The mixture A₅B in a two-dimensional trap, with Coulomb forces

Five bosons A of mass 1 and one particle B of mass 2 move in ℝ², each with p²/2m + ½mx² (ħ = ω = 1). A pair at distance r has V = 4.5/r for AA and V = 1.5/r for AB. E is the ground-state energy.

Bounds, including those on the pairs' levels, are rounded outwards (lower ones down, upper ones up). The gap and its percentage come from the printed numbers.

The total mass is 5 + 2 = 7. Post's identity makes H − 1 a sum of pair terms ½wp² + ½kr² + V, with k = mm′/7 and w = (m + m′)²/(7mm′). Bazley's projection certifies their levels.
pair | number | k | w | √(wk) | first order | level ≥
AA | 10 | 1/7 | 4/7 | 0.2857 | 0.2857 + 5.6399 | 2.3830
AB | 5 | 2/7 | 9/14 | 0.4286 | 0.4286 + 2.1708 | 1.6578
So E ≥ 1 + 10 × 2.3830 + 5 × 1.6578 = 33.1190.

The internal kinetic energy of A₅ can be reshared, since any normalized mix of pᵢ − P/N, pⱼ − P′/N′ and two species' relative momentum is conjugate to r, with P and P′ their total momenta. A share s from N bosons of total mass M gives like pairs w = 4s/M, and n unlike pairs √w = Σ√(s(N − 1)²/Mn) + √((M + M′)²/7MM′n). A gives 0.73 (was 5/7) to AA and 0.27 (was 2/7) to AB (0.35 s to optimize).
pair | w, rounded down | √(wk) | first order | level ≥
AA | 0.73 × 4/5 ≥ 0.58400 | 0.2888 | 0.2888 + 5.6093 | 2.3856
AB | [√(0.27 × 16/25) + √(7/50)]² ≥ 0.62387 | 0.4222 | 0.4222 + 2.1871 | 1.6525
Now E ≥ 1 + 10 × 2.3856 + 5 × 1.6525 = 33.1185.

From above take exp(−½Σar²), with a = −0.0075 for AA and 0.19 for AB. A pair has ⟨r²⟩ = R and ⟨1/r⟩ = √(π/R), where R is its resistance in a network of conductances a. Modes within A have stiffness −5 × 0.0075 + 1 × 0.19 = 0.1525. Energies are rounded up.
pair | R | (1/2)a(1/m + 1/m′) | (1/2)kR | ⟨V⟩ | all such pairs
AA | 2/0.1525 ≈ 13.115 | −0.0075 | 0.9368 | 2.2025 | 31.3180
AB | (4/5)/0.1525 + 1/0.9500 ≈ 6.2985 | 0.1425 | 0.8998 | 1.0594 | 10.5085
With the centre of mass, E ≤ 42.8265.

So 33.1190 ≤ E ≤ 42.8265. The gap 9.7075 is 36% of the trial state's Σ|⟨V⟩| = 27.3, and resharing left a wider one, 9.7080, with its rounded shares and levels. Gaussians of the unrounded widths overshoot the reshared levels by totals of 7.7597 for AA and 1.7811 for AB, leaving 0.1672 for the trial state's extra kinetic energy and rounding.

Scaling every V gives:
V for AB | A's share to AB | Post | reshared | upper
0.3/r | 0.27 | 14.651 | 14.651 | 16.528
6/r | 0.28 | 75.477 | 75.477 | 104.811